Six pairs in 12 levels with a shell gap, with constant pairing

A grain has 12 twofold levels at ε₁, …, ε₁₂ = 0, 1, 2, 3, 4, 5, 7, 8, 9, 10, 11, 12. With b_i† creating a pair in level i and n_i = b_i†b_i = 0 or 1, H = Σ 2ε_i n_i − Σ G_ij b_i†b_j, where G_ij = 0.8 for all i and j. Bound the lowest energy E of 12 electrons that are all paired (924 states).

Bounds are rounded outwards (lower ones down, upper ones up). Gaps come from the printed numbers.

The best single filling of six levels gives E ≤ 30 − 4.8 = 25.2. Second-order perturbation theory lowers that by 0.8²/4 + 0.8²/6 + 0.8²/6 + 0.8²/8 + … (36 terms) ≈ 1.933, to 23.267, which the bounds below show to be over E. ⟨H⟩ is linear in the positive matrix P_ij = ⟨b_i†b_j⟩ of trace 6, and a single pair's energies are ≥ −2.93, 1.05, 3.21, 5.31, …, so E ≥ 6·(−2.93) = −17.58. Yang's cap of 6·7/12 = 7/2 on P's eigenvalues gives E ≥ (7/2)·(−2.93) + (5/2)·1.05 ≥ −7.63.

Projected BCS gives E ≤ 20.115 and diagonalization gives E ≤ 20.002, a gain of 5.198 on the single filling, and gaps are shares of that. Minimizing ⟨H⟩ under more and more conditions that every state obeys (⪰ 0 marks a Gram matrix) gives lower bounds:
(1) P ⪰ 0, ⟨n_i⟩ ≤ 1 and Σ⟨n_i⟩ = 6 (78 moments, 30 ms): E ≥ −10.620, gap 589%. This optimum has |P(1,2)| = 1.00, above √((1 − ⟨n₁⟩)(1 − ⟨n₂⟩)) = √((1 − 1.00)(1 − 1.00)), which (2) forbids.
(2) Holes, ⟨b_i b_j†⟩ ⪰ 0 (78 moments, 40 ms): E ≥ 13.110, gap 133%.
(3) Positive density matrices for all 66 sets of two levels (144 moments, 0.2 s): E ≥ 13.110, no gain to these digits.
(4) ⟨n_i n_j⟩ ⪰ 0 and Σ_j ⟨n_i n_j⟩ = 6⟨n_i⟩ (144 moments, 0.2 s): E ≥ 19.696, gap 5.9%.
(5) The 24 matrices ⟨m b_i†b_j + (1 − m) b_j b_i†⟩ ⪰ 0, with m = n_k or 1 − n_k and i, j ≠ k (144 moments, 0.2 s): E ≥ 19.696, no gain to these digits.
(6) Both halves of (5) separately, with Σ_(k≠i,j) ⟨n_k b_i†b_j⟩ = 5 P_ij for i ≠ j (804 moments, 0.8 s): E ≥ 19.716, gap 5.5%.
At (5), dropping (2) gives 19.605, (3) gives 14.061 and (4) gives 17.332.

Some of the moments at some of these optima (uncertified), beside the trial states':
optimum | (1) | (2) | (4) | (6) | projected BCS | diagonalization
⟨n₁⟩ | 1.00 | 0.77 | 0.94 | 0.94 | 0.94 | 0.94
⟨n₃⟩ | 1.00 | 0.54 | 0.90 | 0.90 | 0.90 | 0.90
⟨n₄⟩ | 1.00 | 0.50 | 0.86 | 0.86 | 0.86 | 0.86
⟨n₅⟩ | 0.76 | 0.50 | 0.80 | 0.80 | 0.80 | 0.80
⟨n₆⟩ | 0.46 | 0.50 | 0.70 | 0.70 | 0.69 | 0.70
⟨n₇⟩ | 0.22 | 0.50 | 0.30 | 0.30 | 0.31 | 0.30
⟨n₈⟩ | 0.17 | 0.50 | 0.20 | 0.20 | 0.20 | 0.20
⟨n₉⟩ | 0.13 | 0.50 | 0.14 | 0.14 | 0.14 | 0.14
⟨n₁₀⟩ | 0.10 | 0.46 | 0.10 | 0.10 | 0.10 | 0.10
⟨n₁₂⟩ | 0.07 | 0.23 | 0.06 | 0.06 | 0.06 | 0.06
P(6,1) | 0.68 | 0.34 | 0.11 | 0.11 | 0.12 | 0.11
P(6,5) | 0.59 | 0.50 | 0.19 | 0.18 | 0.21 | 0.20
P(6,7) | 0.32 | 0.50 | 0.34 | 0.33 | 0.27 | 0.28
P(6,8) | 0.28 | 0.50 | 0.26 | 0.26 | 0.24 | 0.24
P(6,12) | 0.18 | 0.34 | 0.12 | 0.12 | 0.14 | 0.14
P's top eigenvalue | 6.00 | 5.08 | 2.14 | 2.14 | 2.11 | 2.10

In all, E is 19.716 to 20.002, with the lower bound from step (6), whose own certificate isn't printed. Other sectors are bounded by separate runs of step (6) and of the trial states. A single electron added to level 7 blocks it and brings ε = 7, for an energy of 28.952 to 29.122, while 6 pairs have 19.716 to 20.002 and 7 have 32.409 to 32.669. The first minus the mean of the other two, an odd–even difference, is 2.616 to 3.060, so an unpaired electron in this level costs energy.